Glauber dynamics of the Blume–Capel model on the sawtooth chain

Every site of the sawtooth chain (each base site has 2 base bonds and 2 slanted bonds; each tip site has 2 slanted bonds) has a spin +, 0 or −. A configuration's weight has a factor 2/3 per bond that is ++ or −− (its inverse if +−). At rate 1 each site is redrawn given the rest. Bound the generator's least nonzero decay rate Δ, for all large periodic systems whose length is a multiple of 6 cells.

All bounds and ranges are rounded outwards (lower limits down, upper ones up). The percentage width comes from the printed bounds.

Dobrushin's bound. A one-site difference between two coupled copies heals at rate 1. It spreads to a neighbour no faster than its influence, the total variation by which it changes that neighbour's law. So Δ ≥ 1 − Σ influence. Throughout, outside neighbours are treated as independent, even if shared or adjacent, which only adds cases. A site's law, as one neighbour (the partner) changes, with one row for each value of its odds, up to symmetry:
other neighbours | odds +:0:− without the partner | odds if the partner is +, 0, − | influence (decimals rounded up)
base site, base bond:
base +, slanted 0− | 1:1:1 | 4:6:9, 1:1:1, 9:6:4 | 5/19
base +, slanted +− | 4:6:9 | 16:36:81, 4:6:9, 1:1:1 | 110/399
base +, slanted +0 | 16:36:81 | 64:216:729, 16:36:81, 4:6:9 | 0.2489
base +, slanted ++ | 64:216:729 | 256:1296:6561, 64:216:729, 16:36:81 | 1620/8113
base site, slanted bond:
base +0, slanted − | 1:1:1 | 4:6:9, 1:1:1, 9:6:4 | 5/19
base ++, slanted − | 4:6:9 | 16:36:81, 4:6:9, 1:1:1 | 110/399
base ++, slanted 0 | 16:36:81 | 64:216:729, 16:36:81, 4:6:9 | 0.2489
base ++, slanted + | 64:216:729 | 256:1296:6561, 64:216:729, 16:36:81 | 1620/8113
tip site, slanted bond:
slanted 0 | 1:1:1 | 4:6:9, 1:1:1, 9:6:4 | 5/19
slanted + | 4:6:9 | 16:36:81, 4:6:9, 1:1:1 | 110/399
Here weighting base and tip sites 8:5 multiplies each term by the neighbour's weight over the site's, and 1 − max(2·110/399 + (5/4)·110/399, (16/5)·110/399) gives Δ ≥ 83/798.

Pairs. Minus the generator is a sum H of projectors hₓ = 1 − (conditional average over site x), which commute unless adjacent, so H² ≥ H + Σ{h,h′} over bonds. Also {h,h′} ≥ −c(th + h′/t) for any t > 0, with c the two sites' maximal correlation given the rest. The largest distinct values:
bond | their odds without each other | joint weights | c²
base | 4:6:9, 4:6:9 | [[16,36,81], [36,54,81], [81,81,81]] | 0.0608
base | 4:6:9, 1:1:1 | [[16,24,36], [36,36,36], [81,54,36]] | 0.0643
base | 4:6:9, 9:6:4 | [[16,16,16], [36,24,16], [81,36,16]] | 0.0585
base | 1:1:1, 1:1:1 | [[4,6,9], [6,6,6], [9,6,4]] | 25/361
slanted | 4:6:9, 4:6:9 | [[16,36,81], [36,54,81], [81,81,81]] | 0.0608
slanted | 4:6:9, 1:1:1 | [[16,24,36], [36,36,36], [81,54,36]] | 0.0643
slanted | 4:6:9, 9:6:4 | [[16,16,16], [36,24,16], [81,36,16]] | 0.0585
slanted | 1:1:1, 1:1:1 | [[4,6,9], [6,6,6], [9,6,4]] | 25/361
So c ≤ 5/19 on base bonds and 5/19 on slanted bonds. Then weighting base and tip sites 8:5 multiplies each term by the neighbour's weight over the site's, and 1 − max(2·5/19 + (5/4)·5/19, (16/5)·5/19) gives Δ ≥ 11/76.

The coefficient of h may depend on the other sites, which h leaves alone. An exact check shows {h,h′} + ah + a′h′ ≥ 0 with these a, listed by the site's odds without its partner, for partner +, 0, −:
base site, base bond: 64:216:729 → 0.28, 0.14, 0.16; 81:36:16 → 0.2, 0.22, 0.21; 729:216:64 → 0.16, 0.14, 0.28; 16:36:81 → 0.21, 0.22, 0.2; 4:6:9 → 0.29, 0.24, 0.24; 9:6:4 → 0.24, 0.24, 0.29; 1:1:1 → 0.28, 0.24, 0.28
base site, slanted bond: 64:216:729 → 0.13, 0.16, 0.06; 16:36:81 → 0.23, 0.12, 0.11; 4:6:9 → 0.18, 0.14, 0.16; 1:1:1 → 0.18, 0.16, 0.18; 9:6:4 → 0.16, 0.14, 0.18; 81:36:16 → 0.11, 0.12, 0.23; 729:216:64 → 0.06, 0.16, 0.13
tip site, slanted bond: 4:6:9 → 0.4, 0.38, 0.4; 1:1:1 → 0.42, 0.4, 0.42; 9:6:4 → 0.4, 0.38, 0.4
Over its bonds, a site's a add up, for example, to 2·0.24 + 2·0.16 = 0.8 amid base ++, slanted −− (base); 0.24 + 0.24 + 0.16 + 0.16 = 0.8 amid base +−, slanted +− (base); 2·0.24 + 0.16 + 0.16 = 0.8 amid base 00, slanted +− (base); 2·0.24 + 2·0.16 = 0.8 amid base −−, slanted ++ (base); 2·0.29 + 2·0.12 = 0.82 amid base −−, slanted 00 (base); 0.38 + 0.42 = 0.8 amid slanted +0 (tip); 0.4 + 0.4 = 0.8 amid slanted +− (tip); 0.42 + 0.38 = 0.8 amid slanted 0− (tip). The largest possible sum is 0.82, so Δ ≥ 0.18.

Clusters. A semidefinite program shares the products in H² among the bonds and the connected sets of k sites, so that each set's Σb{h,h′} + Σah is ≥ 0 for every boundary. Then Δ ≥ 1 − Σa, summed over the sets that contain a site.
k | shapes | boundary cases | Δ ≥ (each a constant) | Δ ≥ (each a depends on the neighbours) | unknowns in the latter | seconds
2 | 2 | 49 | 0.148 | 0.208 | 51 | 0.08
3 | 4 | 339 | 0.496 | 0.526 | 276 | 11
Without the positive products of non-neighbours, k = 3 gives 0.525.

Upper bound. Δ ≤ ⟨H²⟩/⟨H⟩ for any test function. Take Σεₓuₓ, with u = 1, 0, −1 on +, 0, − and ε having phases in multiples of π/3 whose differences have mean cosine −1 on base bonds and 0 on slanted bonds (averaging over the pattern's symmetric images gives every such bond that mean), of size 4:1 on base and tip sites. With dₓ = hₓuₓ, the ratio is 1 + 2Σ_bonds Re(ε*ε′)⟨dd′⟩/Σ_sites |ε|²⟨d²⟩. Each average lies between its extremes over all boundary conditions of a surrounding patch:
patch | ⟨d²⟩ base | ⟨d²⟩ tip | ⟨dd′⟩ base | ⟨dd′⟩ slanted | Δ ≤
7 sites (0.03 s) | 0.565 to 0.57 | 0.613 to 0.616 | 0.131 to 0.133 | 0.142 to 0.144 | 0.570
10 sites (0.07 s) | 0.5679 to 0.5688 | 0.6142 to 0.6146 | 0.132 to 0.1324 | 0.1427 to 0.143 | 0.566
12 sites (0.5 s) | 0.5682 to 0.5685 | 0.61434 to 0.61441 | 0.13227 to 0.13234 | 0.14281 to 0.14286 | 0.565
Per cell, the last is 1 + (−32·0.13227)/(16·0.5685 + 0.61441). So 0.526 ≤ Δ ≤ 0.565, a width of 6.9% of the upper bound.